# Finding the square that refutes an approximate density matrix: one C–O σ bond and two lone pairs of methyl hydroperoxide with its C–O2 bond stretched to 1.85 Å

Methyl hydroperoxide (CH₄O₂, SMILES COO, with its heavy atoms numbered from the left), with its C–O2 bond stretched from 1.40 to 1.85 Å. We keep 6 electrons in 4 localized RHF/def2-SVP orbitals, and freeze the other 20. Filled in the mean field: 1 = s(O2), 2 = p(O2), 3 = σ(C–O2). Empty: 4 = σ*(C–O2).

H = Σ h_pq E_pq + ½ Σ (pq|rs) (E_pq E_rs − δ_qr E_ps), where E_pq = a†_p↑ a_q↑ + a†_p↓ a_q↓. It is defined by these rounded integrals, in millihartree, with h_pq = h_qp and (pq|rs) = (qp|rs) = (rs|pq). Any others are zero.
h11 = −4270, h22 = −3821, h33 = −3578, h44 = −2485, h13 = −302, h14 = 17, h34 = 830
(11|11) = 877, (11|22) = 746, (11|33) = 570, (11|44) = 447, (22|22) = 794, (22|33) = 605, (22|44) = 461, (33|33) = 677, (33|44) = 553, (44|44) = 577
(12|12) = 128, (13|13) = 52, (14|14) = 39, (23|23) = 43, (24|24) = 18, (34|34) = 170
(11|13) = −23, (11|14) = 38, (11|34) = −196, (22|13) = 27, (22|14) = −2, (22|34) = −194, (33|13) = 61, (33|14) = −42, (33|34) = −118, (44|13) = 31, (44|14) = −36, (44|34) = 10
(12|23) = 37, (12|24) = −16, (13|14) = −42, (13|34) = −17, (14|34) = −4, (23|24) = −25

Proved bounds are rounded outwards. Means, estimates and other approximate numbers below are rounded one at a time, so a list of them can miss its exact total in the last digit, and one that shows as zero may just be small.

Several common approximations to the lowest energy E of 6 electrons aren't the energy of any state, so they can fall below E. When one does, its one- and two-electron density matrices must give a negative mean to some operator that is really nonnegative. The aim is to find a simple one, a square |A|² = A†A, since the same squares are what a rigorous lower bound would need.

## A trial state

H is small enough to diagonalize numerically, so we use the ground state and its energy to choose a short trial state, allowing up to six configurations and 20 determinants in all. For an upper bound, mix these configurations, where |↑2↓2⟩ means a†_1↑ a†_2↑ a†_2↓ a†_3↓ a†_4↑ a†_4↓ acting on the vacuum, and so on:
φ1 = |2220⟩
φ2 = |2202⟩
φ3 = |↑2↓2⟩ − |↓2↑2⟩
φ4 = |22↑↓⟩ − |22↓↑⟩
φ5 = |0222⟩
φ6 = |↑22↓⟩ − |↓22↑⟩
The determinant |2220⟩ has the energy −2·4270 − 2·3821 − 2·3578 + 877 + 794 + 677 + 4·746 + 4·570 + 4·605 − 2·128 − 2·52 − 2·43 = −13752. By the Slater–Condon rules, the lower triangle of ⟨φi|H + 13752|φj⟩ is
φ1: 0
φ2: 170, 1094
φ3: 8, −484, 2830
φ4: −2, 254, −46, 1286
φ5: 39, 52, −316, 84, 2046
φ6: 0, 34, −494, 416, −148, 1564
Take ψ = 50 φ1 − 9 φ2 − 2 φ3 + 2 φ4 − φ5 − φ6. Then ⟨ψ|H + 13752|ψ⟩ = −80400 and ⟨ψ|ψ⟩ = 2600, so E ≤ −13752 − 80400/2600 ≤ −13782.9.

## Three approximations

For each excited configuration φk, let v be its matrix element with φ1, d its diagonal element in the matrix above, and s = ⟨φk|φk⟩. Second-order (Epstein–Nesbet) perturbation theory gives it the amplitude −v/d and lowers the energy by v²/d. Treating the excitations as independent solves each 2 × 2 problem with φ1 exactly, which lowers the energy by √((d/2s)² + v²/s) − d/2s. The coupled electron pair approximation CEPA(0) keeps the couplings between the excitations, and solves Σ_l K_kl t_l = −v_k, with K the excited configurations' block of the matrix above. Each excitation then lowers the energy by −v t. We confine all three methods to these configurations, which we picked from the single and double excitations of φ1 in the ground state.

| configuration | v | d | s | second order | independent | CEPA(0) t | −v t |
| --- | --- | --- | --- | --- | --- | --- | --- |
| φ2 | 170 | 1094 | 1 | 26.42 | 25.81 | −0.1816 | 30.87 |
| φ3 | 8 | 2830 | 2 | 0.02 | 0.02 | −0.040 | 0.32 |
| φ4 | −2 | 1286 | 2 | 0.00 | 0.00 | 0.045 | 0.09 |
| φ5 | 39 | 2046 | 1 | 0.74 | 0.74 | −0.024 | 0.94 |
| φ6 | 0 | 1564 | 2 | 0.00 | 0.00 | −0.023 | 0.00 |

The energies are about −13779.2 from second-order perturbation theory, −13778.6 from independent excitations and −13784.2 from CEPA(0). Diagonalizing gives E ≈ −13783.1 (computed, not proved), so one of them is too low. Consider CEPA(0).

## Its density matrices

The linear equations make ⟨u|H − E₁|u⟩ stationary, for u = φ1 + Σ t φ and E₁ the energy of φ1, and its value is then Σ v t. So the method's energy is Σ w ⟨u|H|u⟩ for these unnormalized vectors u and weights w, with the amplitudes rounded:
u1 = φ1 − 0.182 φ2 − 0.04 φ3 + 0.045 φ4 − 0.024 φ5 − 0.023 φ6, with w = 1
u2 = φ1, with w = −0.042008
The last weight makes Σ w ⟨u|u⟩ = 1. With these rounded amplitudes, taking the means of all one- and two-electron operators by the same rule gives the energy −13784.2 and the occupations (1.995, 2.000, 1.927, 0.079), after rounding. Only φ1 has a negative weight. So a square can be negative only if it is smaller on u1 than on φ1, for their lengths.

## The search

Let P_pp = a_p↓ a_p↑ and P_pq = a_q↓ a_p↑ + a_p↓ a_q↑ remove singlet pairs, let R_pq = (√2 a_q↑ a_p↑, a_q↓ a_p↑ + a_q↑ a_p↓, √2 a_q↓ a_p↓) remove a triplet pair, and let S_pq = ½ a_p† σ a_q, with σ the Pauli matrices. Write P12 for P_pq with p = 1 and q = 2, and so on, and sum a vector's square over its components. Squares of the P and R make up the D condition, those of their adjoints the Q condition, and those of the E and S the G condition. In each of the six types P, R, P†, R†, E and S, start from an operator A that annihilates φ1, and an operator B that takes φ1, or another configuration, to the same place as A takes an excited configuration. The mean of |A + cB|² is least at c = −⟨A†B⟩/⟨B†B⟩, where it is ⟨A†A⟩ − ⟨A†B⟩²/⟨B†B⟩. To find such pairs, compute these means for every A that annihilates φ1 and every B of its type that doesn't, apart from the E_pp and S_pp.

Of the 34 pairs with |⟨A†B⟩| > 0.02 and ⟨B†B⟩ > 0.1, the table has the eight with the largest ⟨A†B⟩²/⟨B†B⟩, taking at most two of each type.

| A | B | ⟨A†A⟩ | ⟨A†B⟩ | ⟨B†B⟩ | least mean |
| --- | --- | --- | --- | --- | --- |
| P34 | P33 | 0.0135 | 0.0882 | 0.9596 | 0.0054 |
| P44 | P33 | 0.0369 | −0.1820 | 0.9596 | 0.0024 |
| R14 | R13 | 0.22049 | 0.21534 | 5.76328 | 0.2124 |
| R24 | R23 | 0.2367 | 0.2153 | 5.7795 | 0.2287 |
| P33† | P44† | 0.0331 | −0.1820 | 0.9580 | −0.0015 |
| P34† | P44† | 0.0081 | −0.0900 | 0.9580 | −0.0004 |
| E34 | E43 | 0.0775 | −0.3640 | 1.9251 | 0.0087 |
| S34 | S43 | 0.052086 | 0.273000 | 1.437781 | 0.0002 |

An operator can take part in several excitations, and then it needs a partner for each. So in each type, take up to ten operators from the leading pairs, and try every set of two to four of them that has an A and a B and is connected by means above 0.02 in size. The best set is the one whose matrix of means ⟨X†Y⟩ has the lowest eigenvalue, after a penalty for each extra operator. Of the 109 sets tried, here is the best in each type, unless it has only two operators, with the lower triangle of its matrix of means.

For removing a singlet pair:
P44: 0.0369
P11: −0.0240, 0.9952
P33: −0.1820, 0.0044, 0.9596
P13: 0.0800, 0.0166, 0.0040, 1.9275
Before rounding, its lowest eigenvalue is about −0.0015.

For removing a triplet pair:
R14: 0.2205
R34: 0.0556, 0.0162
R13: 0.2153, 0.1239, 5.7633
Before rounding, its lowest eigenvalue is about 0.0012.

For moving an electron:
E14: 0.0065
E34: −0.0206, 0.0775
E43: 0.0800, −0.3640, 1.9251
Before rounding, its lowest eigenvalue is about −0.0002.

For moving an electron with a spin matrix:
S34: 0.0521
S41: −0.0600, 1.4400
S43: 0.2730, 0.0016, 1.4378
Before rounding, its lowest eigenvalue is about −0.0022.

## A negative square

Among the best sets of each type, the most negative eigenvalue is about −0.0022, and comes from moving an electron with a spin matrix. Rounding its eigenvector gives the square
|S34 + 0.04 S41 − 0.19 S43|²
Its matrix elements ⟨u|·|u⟩ in u1 and u2 are about 0.00011 and 0.05655. With their weights these add up to about −0.00227, and exact arithmetic confirms that the sum is negative. In ψ, which is a real state, the same square has the mean 0.00015.

## Result

So it is proved that no state, pure or mixed, has these density matrices: they break the G condition. The lowest eigenvalues of the whole D, Q and G matrices, in these operators, are about −0.0019, −0.0021 and −0.0035. Imposing all three conditions and minimizing gives a lower bound of about −13783.1 (computed, not proved), which rules out the approximate energy too, by 1.1.

# The same method for one C–O σ bond and two lone pairs of methyl hydroperoxide with its C–O2 bond stretched to 2.50 Å

Methyl hydroperoxide (CH₄O₂, SMILES COO, with its heavy atoms numbered from the left), with its C–O2 bond stretched from 1.40 to 2.50 Å. We keep 6 electrons in 4 localized RHF/def2-SVP orbitals, and freeze the other 20. Filled in the mean field: 1 = s(O2), 2 = p(O2), 3 = σ(C–O2). Empty: 4 = σ*(C–O2).

H = Σ h_pq E_pq + ½ Σ (pq|rs) (E_pq E_rs − δ_qr E_ps), where E_pq = a†_p↑ a_q↑ + a†_p↓ a_q↓. It is defined by these rounded integrals, in millihartree, with h_pq = h_qp and (pq|rs) = (qp|rs) = (rs|pq). Any others are zero.
h11 = −4271, h22 = −3735, h33 = −3183, h44 = −2083, h13 = −149, h14 = 15, h34 = 907
(11|11) = 841, (11|22) = 753, (11|33) = 583, (11|44) = 373, (22|22) = 797, (22|33) = 573, (22|44) = 368, (33|33) = 563, (33|44) = 427, (44|44) = 514
(12|12) = 141, (13|13) = 87, (14|14) = 38, (23|23) = 31, (24|24) = 12, (34|34) = 161
(11|13) = −29, (11|14) = 21, (11|34) = −219, (22|13) = 10, (22|14) = −1, (22|34) = −208, (33|13) = 43, (33|14) = −24, (33|34) = −130, (44|13) = 24, (44|14) = −22, (44|34) = 45
(12|23) = 18, (12|24) = −8, (13|14) = −57, (13|34) = −5, (14|34) = −3, (23|24) = −19

Several common approximations to the lowest energy E of 6 electrons aren't the energy of any state, so they can fall below E.

## A trial state

H is small enough to diagonalize numerically, so we use the ground state and its energy to choose a short trial state, allowing up to six configurations and 20 determinants in all. For an upper bound, mix these configurations, where |22↑↓⟩ means a†_1↑ a†_1↓ a†_2↑ a†_2↓ a†_3↑ a†_4↓ acting on the vacuum, and so on:
φ1 = |2220⟩
φ2 = |2202⟩
φ3 = |22↑↓⟩ − |22↓↑⟩
φ4 = |↑2↓2⟩ − |↓2↑2⟩
φ5 = |↑22↓⟩ − |↓22↑⟩
φ6 = |0222⟩
The determinant |2220⟩ has the energy −2·4271 − 2·3735 − 2·3183 + 841 + 797 + 563 + 4·753 + 4·583 + 4·573 − 2·141 − 2·87 − 2·31 = −13059. By the Slater–Condon rules, the lower triangle of ⟨φi|H + 13059|φj⟩ is
φ1: 0
φ2: 161, 627
φ3: −2, 348, 726
φ4: 6, −250, −12, 2558
φ5: −2, 10, 206, −640, 1462
φ6: 38, 87, 114, −106, −88, 1995
Take ψ = 100 φ1 − 32 φ2 + 15 φ3 − 4 φ4 − 3 φ5 − 2 φ6. Then ⟨ψ|H + 13059|ψ⟩ = −614812 and ⟨ψ|ψ⟩ = 11528, so E ≤ −13059 − 614812/11528 ≤ −13112.3.

## Three approximations

| configuration | v | d | s | second order | independent | CEPA(0) t | −v t |
| --- | --- | --- | --- | --- | --- | --- | --- |
| φ2 | 161 | 627 | 1 | 41.34 | 38.92 | −0.38778 | 62.43 |
| φ3 | −2 | 726 | 2 | 0.01 | 0.01 | 0.205 | 0.41 |
| φ4 | 6 | 2558 | 2 | 0.01 | 0.01 | −0.052 | 0.31 |
| φ5 | −2 | 1462 | 2 | 0.00 | 0.00 | −0.049 | −0.10 |
| φ6 | 38 | 1995 | 1 | 0.72 | 0.72 | −0.0188 | 0.71 |

The energies are about −13101.1 from second-order perturbation theory, −13098.7 from independent excitations and −13122.8 from CEPA(0). Diagonalizing gives E ≈ −13112.4 (computed, not proved), so one of them is too low. Consider CEPA(0).

## Its density matrices

The linear equations make ⟨u|H − E₁|u⟩ stationary, for u = φ1 + Σ t φ and E₁ the energy of φ1, and its value is then Σ v t. So the method's energy is Σ w ⟨u|H|u⟩ for these unnormalized vectors u and weights w, with the amplitudes rounded:
u1 = φ1 − 0.388 φ2 + 0.205 φ3 − 0.052 φ4 − 0.049 φ5 − 0.019 φ6, with w = 1
u2 = φ1, with w = −0.245165
With these rounded amplitudes, taking the means of all one- and two-electron operators by the same rule gives the energy −13122.8 and the occupations (1.989, 2.000, 1.609, 0.401), after rounding. Only φ1 has a negative weight. So a square can be negative only if it is smaller on u1 than on φ1, for their lengths.

## The search

Of the 35 pairs with |⟨A†B⟩| > 0.02 and ⟨B†B⟩ > 0.1, the table has the eight with the largest ⟨A†B⟩²/⟨B†B⟩, taking at most two of each type.

| A | B | ⟨A†A⟩ | ⟨A†B⟩ | ⟨B†B⟩ | least mean |
| --- | --- | --- | --- | --- | --- |
| P34 | P33 | 0.1790 | 0.4049 | 0.7600 | −0.0367 |
| P44 | P33 | 0.1563 | −0.3880 | 0.7600 | −0.0418 |
| R14 | R13 | 1.1716 | 0.7375 | 4.7956 | 1.0582 |
| R24 | R23 | 1.2044 | 0.7375 | 4.8284 | 1.0918 |
| P33† | P44† | 0.1505 | −0.3880 | 0.7548 | −0.0489 |
| P34† | P44† | 0.1681 | −0.4100 | 0.7548 | −0.0546 |
| E34 | E43 | 0.4746 | −0.7760 | 1.6826 | 0.1167 |
| S34 | S43 | 0.2299 | 0.5820 | 1.1359 | −0.0683 |

Of the 132 sets tried, here is the best in each type, unless it has only two operators, with the lower triangle of its matrix of means.

For removing a singlet pair:
P44: 0.1563
P34: −0.1642, 0.1790
P33: −0.3880, 0.4049, 0.7600
Before rounding, its lowest eigenvalue is about −0.0543.

For removing a triplet pair:
R14: 1.1716
R34: 0.1873, 0.0328
R13: 0.7375, 0.2245, 4.7956
Before rounding, its lowest eigenvalue is about 0.0002.

For adding a singlet pair:
P33†: 0.1505
P34†: 0.1591, 0.1681
P44†: −0.3880, −0.4100, 0.7548
Before rounding, its lowest eigenvalue is about −0.0684.

For moving an electron:
E13: 0.0163
E14: 0.0051, 0.0157
E34: −0.0380, −0.0825, 0.4746
E43: 0.0535, 0.1040, −0.7760, 1.6826
Before rounding, its lowest eigenvalue is about −0.0011.

## A negative square

Among the best sets of each type, the most negative eigenvalue is about −0.0684, and comes from adding a singlet pair. Rounding its eigenvector gives the square
|0.95 P33† + P34† + 0.94 P44†|²
Its matrix elements ⟨u|·|u⟩ in u1 and u2 are about 0.02605 and 0.88360. With their weights these add up to about −0.19058, and exact arithmetic confirms that the sum is negative. In ψ, which is a real state, the same square has the mean 0.09793.

## Result

So it is proved that no state, pure or mixed, has these density matrices: they break the Q condition. The lowest eigenvalues of the whole D, Q and G matrices, in these operators, are about −0.0710, −0.0714 and −0.1191. Imposing all three conditions and minimizing gives a lower bound of about −13112.4 (computed, not proved), which rules out the approximate energy too, by 10.4.